Ground state of 9 particles with the Coulomb repulsion 1/r on a cone

9 identical classical particles lie on the cone z = 4ρ, ρ ≤ 1 (ρ is the distance from the z axis). Each of the 36 pairs adds v = 1/r, with r the straight-line distance. Enclose the lowest energy E₀ over all configurations.

Bounds, including the cost of any other n, are rounded outwards (lower ones down, upper ones up). Gaps come from the printed bounds.

The tangent in r² at r = 3.19 gives v ≥ 0.47021 − 0.015403r² (rounded outwards). All points lie in a ball of squared radius 289/64, so Σ_pairs r² ≤ 23409/64, and E₀ ≥ 11.29. A regular 9-gon at ρ = 1 has the distances 0.684, 1.286, 1.732, 1.97. Unrounded, they give v = 1.46, 0.778, 0.577, 0.508, so E₀ ≤ 30.0.

The best of 600 numerical descents (point group Cs), with its particles grouped by place on the meridian, and with distances and energies from the unrounded positions:
particles | ρ | z | azimuths φ (°) | nearest r | Σv within
1 | 0 | 0 | – | 0.89 | 0
1 | 0.216 | 0.864 | 109 | 0.89 | 0
1 | 0.471 | 1.883 | 289 | 1.185 | 0
1 | 0.599 | 2.394 | 109 | 1.185 | 0
5 | 1 | 4 | 0 72 146 218 289 | 1.16 to 1.17 | 6.8839
Pairs between rows add 1.1233 (1 with 2), 0.5152 (1 with 3), 0.4052 (1 with 4), 1.2127 (1 with 5), 0.8136 (2 with 3), 0.6337 (2 with 4), 1.5157 (2 with 5), 0.8436 (3 with 4), 2.1068 (3 with 5), 2.5604 (4 with 5). The total, verified and rounded up, gives E₀ ≤ 18.6141.

Let K(x, x′) = Σ_m K_m(s, s′) cos m(φ − φ′), s being the place on the meridian. If each K_m is a positive semidefinite form in a few functions of s, then Σ_ij K, with i = j included, is a sum of squares. Subtracting it and sharing the one-body terms among the pairs gives E₀ ≥ 36 min [v − 2K(x, x′) + W(x) + W(x′)] with W = −K(x, x)/8. With functions adapted to the trial configuration above, a semidefinite program picks K at sampled positions, and the minimum is then bounded rigorously on small cells that cover all positions. Its dual, the relaxed optimum, is a pair distribution that no configuration need have. The table gives its (uncertified) particle count and mean z in zones cut midway between the rows above. Gaps are relative to 9a|v′(a)| = 7.76, with a = 1.16 the median nearest distance.
functions for m = 0, 1, … | relaxed optimum | lower bound | gap | seconds
4 1 | 2.28 at ≈0, 0.01 at 0.88, 0.81 at 1.57, 1.08 at 2.31, 4.82 at 3.95 | 16.43 | 28% | 6.2
6 2 1 | 1.39 at ≈0, 0.33 at 0.94, 1.19 at 1.45, 1.03 at 2.44, 5.06 at 3.99 | 18.046 | 7.3% | 6.9
8 5 3 1 | 1.11 at ≈0, 1.03 at 0.95, 0.96 at 1.99, 1 at 2.41, 4.9 at 4 | 18.5673 | 0.60% | 9.5
11 7 5 4 2 1 | 1 at ≈0, 1 at 0.87, 1 at 1.88, 1.01 at 2.4, 4.99 at 4 | 18.6072 | 0.089% | 12
13 11 9 7 6 4 2 1 1 | 1 at ≈0, 1 at 0.87, 1 at 1.88, 1.01 at 2.4, 4.99 at 4 | 18.6073 | 0.088% | 8.4

A harmonic costs nothing on a thin ring where its own sum vanishes. On the trial's largest row, the unrounded angles give Σ_ij cos m(φ − φ′) = 0.004, 0.001, 0.003, 0.07, 24.76, 0.16, 0.02, 0.03 for m = 1 to 8. Most of the best kernel's gap of 0.0068 is lost in passing from sampled positions to whole cells.

The number n of particles with z < 3.25 is 4 in the trial and 4.01 in the best kernel's relaxed optimum. Once n is fixed, pairs with two, one or no particles there can have separate minima. For n = 4 a new kernel gives 6 × 0.4893159 + 20 × 0.5226618 + 10 × 0.5222363 ≥ 18.6114. One more kernel is made for n = 0 to 3 together and one for n = 5 to 9 together (26 s in all), and each n takes the best bound from any kernel, the earlier ones included:
n | E, at least
0 to 1 | 20.2434
2 | 19.7897
3 | 19.0745
4 | 18.6114
5 | 18.8888
6 | 19.3033
7 to 9 | 19.5923
Every ground state thus has n = 4, and any other n costs at least 0.27 more. In all, 18.6114 ≤ E₀ ≤ 18.6141, a gap of 0.035% against the tangent's 94%.